Weighted cluster bounds for the Hubbard model on the hyperhoneycomb lattice at n = 1/2

Spin-½ electrons move on an infinite three-dimensional lattice with sites A, B, C and D in each cell. Each cell's bonds, with the far end's cell offset in brackets, are of two types:
  α (zigzag chains): A–B, C–D, B–A(1,0,0), D–C(0,1,0)
  β (between chains): B–C, D–A(0,0,1)
Each site has three bonds.

  H = −Σ_bonds t T_ij + Σ_sites U d_i,

with T_ij = Σ_σ (c†_iσ c_jσ + h.c.), n_i = n_i↑ + n_i↓ and d_i = n_i↑ n_i↓. Here t = 1 and U = 8. There are n = 1/2 electrons per site, or 2 per cell, and e is the ground-state energy per site. How well do clusters of 2 to 8 sites, and stars, bound e from below?

Bounds are rounded outwards (lower ones down, upper ones up), and levels are rounded down unless marked “about”. Unless stated otherwise, gaps and percentages come from the printed numbers.

Single bonds. Sharing each site's terms equally among its bonds writes H − μ Σ n_i, with μ = −1, as a sum of two-site operators h.
  α, 4 per cell: h = −T_12 + (8/3)(d_1 + d_2) + (1/3)(n_1 + n_2). Its covalent and even ionic singlets form [[2/3, −2], [−2, 10/3]]. With N = 0 to 4 electrons the lowest levels are 0, −2/3, 2 − (2/3)√13 ≥ −0.4038, 8/3 and 20/3.
  β, 2 per cell: the same h as α.
A cell has ⟨Σ n_i⟩ = 2, so e ≥ [4 × (−0.6667) + 2 × (−0.6667) − 1 × 2]/4 ≥ −1.5001.

Stars. Give each site its own terms, with μ = −0.2, and half of each of its bonds. Its neighbours then enter through a single orbital 2, with hopping ½√(Σt²).
  Σt² = 3 × 1², so h = −√0.75 T_12 + 8 d_1 + 0.2 n_1, with lowest levels 0, 0.1 − 0.2√19 ≥ −0.7718, −1.2031, 4.3 − 0.2√439 ≥ 0.1095 and 8.4 for N = 0 to 4.
So e ≥ [4 × (−1.2031) − 0.2 × 2]/4 = −1.3031.

Upper bounds come from trial states. Uncorrelated sites, filled at random so as to minimize just the on-site terms, have energy 0. A Hartree–Fock state (local spins up to 0.25, a net spin of 0.25 per site) gives e ≤ −0.7692. Separate rods holding 5/6 of the bonds, in matrix-product states of bond dimension 120, give e ≤ −0.7769. A gap is the distance from a lower bound to −0.7769, relative to the energy 0.7769 gained over the uncorrelated sites.

Anderson's clusters. Averaging a ground state over the lattice's symmetries keeps its energy and gives equivalent terms equal means. All sites are equivalent. So if a cluster operator h has the same total coefficient, for each type of term, as one cell of H − μ Σ n_i, then 4e − 2μ = ⟨h⟩, which is at least the lowest level λ of h over all sectors of particle number and Sᶻ. Each bound has its own best μ, and a cluster's means refer to a mixture of the lowest states of h with the right density. The table gives the lower bound on e when each total is shared equally, and when the shares are optimized. Sites are named by position, so B100 is site B of cell (1,0,0).
row | sites | shape | bonds | largest sector | equal weights | optimized | gap | seconds
(a) | A000 B000 C000 | path | 1α 1β | 9 | −1.3393 | −1.2710 | 64% | <0.1
(b) | A000 B000 C000 A100 | star | 2α 1β | 36 | −1.3430 | −1.2321 | 59% | <0.1
(c) | B000 C000 D000 B010 C010 | path | 2α 2β | 100 | −1.2595 | −1.1702 | 51% | 0.1
(d) | A000 B000 C000 D000 A100 | tree | 3α 1β | 100 | −1.2216 | −1.1342 | 46% | 0.1
(e) | B001 C100 D100 A101 B101 C110 | tree | 4α 1β | 400 | −1.1882 | −1.0774 | 39% | 0.2
(f) | A000 B000 C000 D000 A010 B010 C010 | path | 4α 2β | 1225 | −1.1813 | −1.1403 | 47% | 0.7
(g) | B001 C001 C100 D100 A101 B101 C110 | tree | 4α 2β | 1225 | −1.1651 | −1.0660 | 37% | 1
(h) | B001 C001 C100 D100 A101 B101 C101 C110 | tree | 4α 3β | 4900 | −1.1831 | −1.0568 | 36% | 4
(i) | A001 B001 C001 C100 D100 A101 B101 C110 | tree | 5α 2β | 4900 | −1.1713 | −1.0405 | 34% | 8
With equal weights (b), (h) and (i) each lose to some smaller cluster. Optimized, (d) with 5 sites beats every equal-weight row.

Number the sites as listed, from 1. Row (a) has bonds α 12, β 23. Its optimized weights, at μ = −1.48, round to
  h = −4 T_12 − 2 T_23 + 8.38 d_1 + 16.99 d_2 + 6.63 d_3 + 2.17 n_1 + 3 n_2 + 0.75 n_3.
With 0, 1, 2, … electrons the lowest levels are about 0.00, −2.121, −2.126, 1.20, 8.54, 22.14, 43.84. The proved minimum gives e ≥ [−2.1262 − 1.48 × 2]/4 ≥ −1.2716. A separate certificate, not shown, has less rounded coefficients, and its own minimum over all particle numbers gives −1.2710.

Row (d) has bonds α 12 25 34, β 23. Its optimized weights, at μ = −0.68, round to
  h = −2.72(T_12 + T_25)/2 − 1.28 T_34 − 2 T_23 + 7.03(d_1 + d_5)/2 + 14.51 d_2 + 8.32 d_3 + 2.14 d_4 + 0.21(n_1 + n_5)/2 + 1.31 n_2 + 0.85 n_3 + 0.35 n_4.
The levels are about 0.00, −2.11, −3.176, −3.178, −2.67, −1.21, 2.02, 5.71, 10.49, 20.79, 37.44. The proved minimum gives e ≥ [−3.1778 − 0.68 × 2]/4 ≥ −1.1345. A separate certificate with less rounded coefficients gives −1.1342.

Row (e) has bonds α 14 23 36 45, β 34. Its optimized weights, at μ = −0.73, round to
  h = −4(T_14 + T_23 + T_36 + T_45)/4 − 2 T_34 + 9.5(d_1 + d_2 + d_5 + d_6)/4 + 22.5(d_3 + d_4)/2 + 0.7(n_1 + n_2 + n_5 + n_6)/4 + 2.22(n_3 + n_4)/2.
The levels are about 0.00, −1.87, −2.79, −2.850, −2.77, −1.99, −0.70, 1.68, 4.03, 7.48, 11.44, 23.31, 37.84. The proved minimum gives e ≥ [−2.8496 − 0.73 × 2]/4 = −1.0774.

Row (h) has bonds α 15 34 48 56, β 12 45 67. In its certificate, at μ = −0.83, h is the sum over rows of the coefficient times the average of the operators.
operators | equal share | mean at equal shares (uncertified) | optimized coefficient, rounded
T_ij on α bonds, total −4:
  T_15, T_56 | 1/2 | 0.92 | −2.57
  T_34, T_48 | 1/2 | 1.14 | −1.43
T_ij on β bonds, total −2:
  T_12, T_67 | 2/3 | 0.67 | −0.61
  T_45 | 1/3 | 0.53 | −1.39
d_i, total 32:
  d_1, d_6 | 1/4 | 0.01 | 7.94
  d_2, d_7 | 1/4 | 0.0005 | 0.22
  d_3, d_8 | 1/4 | 0.01 | 3.83
  d_4 | 1/8 | 0.07 | 8.18
  d_5 | 1/8 | 0.04 | 11.83
n_i, total 3.32:
  n_1, n_6 | 1/4 | 0.52 | 0.71
  n_2, n_7 | 1/4 | 0.24 | 0.2
  n_3, n_8 | 1/4 | 0.58 | 0.5
  n_4 | 1/8 | 0.73 | 0.81
  n_5 | 1/8 | 0.59 | 1.1
The levels are about 0.00, −1.63, −2.44, −2.561, −2.567, −2.536, −2.46, −2.13, −1.73, −0.79, 0.81, 2.87, 5.97, 10.07, 15.39, 24.94, 38.64. The proved minimum gives e ≥ [−2.5673 − 0.83 × 2]/4 ≥ −1.0569. A separate certificate with less rounded coefficients gives −1.0568. Equal weights let ⟨n_4⟩ exceed ⟨n_2⟩ by 0.49, and the optimum brings both to about 0.50.

Reweighting (h) gains 0.1263, or 31% of its gap at equal weights. By the unrounded bounds of separate runs, reweighting only d_i gives 51% of that gain, only n_i gives 44% and only T_ij gives 15%. Reweighting all but d_i gives 64%, all but n_i gives 79% and all but T_ij gives 62%.

The gap 0.2799 of (h) splits among the terms of H by the difference of their uncertified means:
term | coefficient per site | mean in the bound | in the best trial state | part of the gap
T_ij on α bonds | −1 | 0.81584 | 0.49799 | 0.318
T_ij on β bonds | −0.5 | 0.68630 | 0.70377 | −0.009
d_i | 8 | 0.01278 | 0.00911 | −0.029

Result: −1.0405 ≤ e ≤ −0.7769, a gap of 34%. The lower bound comes from row (i), by a separate certificate that is not shown.